Bose–Bose mixture on the edge-centred triangular lattice at filling 1/2 + 1/2

Each site of the infinite edge-centred triangular lattice (a B site divides each bond of a triangular lattice of A sites) holds any number of bosons a and b, with n = n_a + n_b. An A site (1/4 of all) has 6 neighbours, and a B site has 2 neighbours.
H = −Σ_⟨ij⟩ K_ij + Σ u_i, with K_ij = a_i†a_j + ½b_i†b_j + h.c. and u = 15n_a(n_a − 1) + 15n_b(n_b − 1) + 15n_a n_b.
Bound e, the lowest energy per site at mean density ⟨n_a⟩ = 1/2 and ⟨n_b⟩ = 1/2.

Bounds and percentage ranges are rounded outwards (lower ends down, upper ends up). Gaps and other percentages come from the printed numbers.

Anderson's bound writes H as a sum of overlapping cluster Hamiltonians h, each at least its lowest level. A chemical potential handles the density: replacing u by v = u − 7n shifts e by −7. Each h conserves N = Σ n, so small N can be diagonalized (levels at or near the minimum are rounded down, to certified floors). For the tail of large N, h is bounded by a sum of one-site floors, since K_ij ≤ κ_i + κ_j with κ = n_a + ½n_b, and minimizing over the composition gives u ≥ (45/4)n² − 15n. Of the coefficients of n_a and n_b, the lower is used for n.
A bond, from A to B, has h = −K₁₂ + (1/6)v₁ + ½v₂. On |0, ab⟩, |b, a⟩, |a, b⟩, |ab, 0⟩ it is [1/2, −1/2, −1, 0; −1/2, −14/3, 0, −1; −1, 0, −14/3, −1/2; 0, −1, −1/2, 1/6]. For N = 0…3 the lowest levels, with their (N_a, N_b), are 0, −3.87 (1, 0), −5.0826 (1, 1), −3.835 (2, 1). For whole n the floor is 1.875n² − (14/3)n ≥ 5n − 12.125 on A and 5.625n² − 12n ≥ 5n − 11.5 on B, so h ≥ 5N − 23.625, which is at least −3.625 from N = 4 on. So e ≥ 7 + 3/2 × (−5.0826) ≥ −0.624.

For the star of bonds around an A site, let h be 0.93u − 7.72n_a − 7.84n_b at the centre, plus the mean of 2.31u − 18.15n_a − 18.57n_b − 5.22K over its 6 neighbours. For N = 0…10 the lowest levels, with their (N_a, N_b), are 0, −8.543 (1, 0), −12.389 (2, 0), −15.886 (3, 0), −19.097 (4, 0), −22.029 (5, 0), −24.695 (5, 1), −27.0529 (4, 3), −25.298 (3, 5), −23.139 (3, 6), −20.692 (4, 6), and none is below −17.944 from there to N = 13. For whole n the floor is 10.4625n² − 26.89n ≥ 8n − 27.93 on the centre and 4.33125n² − 9.67n ≥ 8n − 18.015 on each of 6 tips, so h ≥ 8N − 136.02, which is at least −24.02 from N = 14 on.
For the star of bonds around a B site, let h be 0.23u − 1.66n_a − 1.69n_b at the centre, plus the mean of (7/300)u + (1/300)n_a − (1/75)n_b − 0.26K over its 2 neighbours. For N = 0…7 the lowest levels, with their (N_a, N_b), are 0, −1.695 (0, 1), −1.7224 (1, 1), −1.722 (2, 1), −1.57 (2, 2), −1.386 (2, 3), −0.923 (3, 3), −0.393 (4, 3). For whole n the floor is 2.5875n² − 5.37n ≥ (46/75)n − 163/48 on the centre and 0.13125n² − (91/300)n ≥ (46/75)n − 1.56875 on each of 2 tips, so h ≥ (46/75)N − 98/15, which is at least −1.6267 from N = 8 on.
The stars add up to H with u replaced by u − 7.71n_a − 7.88n_b, so e ≥ 7.795 + 1/4 × (−27.0529) + 3/4 × (−1.7224) ≥ −0.261.

Trial states bound e from above. The best Gutzwiller product of one-site states that was found has n = 1. On-site energy 0 and hopping 0 give e ≤ 0.000. Products of clusters of 2 and 1 sites, holding 1/6 of the bonds, give −0.037. Those of 3 and 1 sites, holding 1/3 of the bonds, give −0.071.

In the table, a cluster's bonds first have equal weights within a class, each with its share of its ends. Then each u, n_a, n_b and bond gets its own weight. The chemical potential is optimized for every entry. Sectors up to the listed N (lower for a row's smaller clusters) are certified one by one, on symmetric states, which hold the lowest level by Perron–Frobenius. An asterisk means that the tail's floor is reached, so a higher N could do better. Gaps from the reweighted bounds to −0.071 are relative to T = 0.143, the size of the hopping energy in the cluster product.
clusters | sites | N ≤ | states in the largest sector | e ≥ (equal) | e ≥ (reweighted) | gap | seconds
bonds | 2 | 18 | 100 | −0.624 | −0.624 | 387% | 0.7
pairs of adjacent bonds | 3, 3 | 7 | 78 | −0.420 | −0.372 | 210% | 0.5
hexagons | 6 | 12 | 36027 | −0.300 | −0.300 | 160% | 21
stars | 7, 3 | 14 | 11984 | −0.290 | −0.259* | 131% | 11

For the stars, leaving the weights of n, of u or of the bonds unoptimized gives −0.270, −0.281 or −0.260. With all weights free, also making equivalent sites agree on every P(n) up to n = 4 gives −0.252. Thus −0.252 ≤ e ≤ −0.071, and the Gutzwiller bound is too high by 49% to 177% of T.

With the hopping scaled by s, using reweighted pairs of adjacent bonds:
s | e ≥ | Gutzwiller e ≤
1/4 | −0.022 | 0.000
1/2 | −0.089 | 0.000
3/4 | −0.205 | 0.000
5/4 | −0.589 | −0.001
3/2 | −0.852 | −0.081
2 | −1.498 | −0.481
As e is concave in s, the true hopping energy at s = 1 is at least (−1.498 + 0.071)/1 = −1.427 and at most (−0.071 + 0.022)/0.75 < −0.065.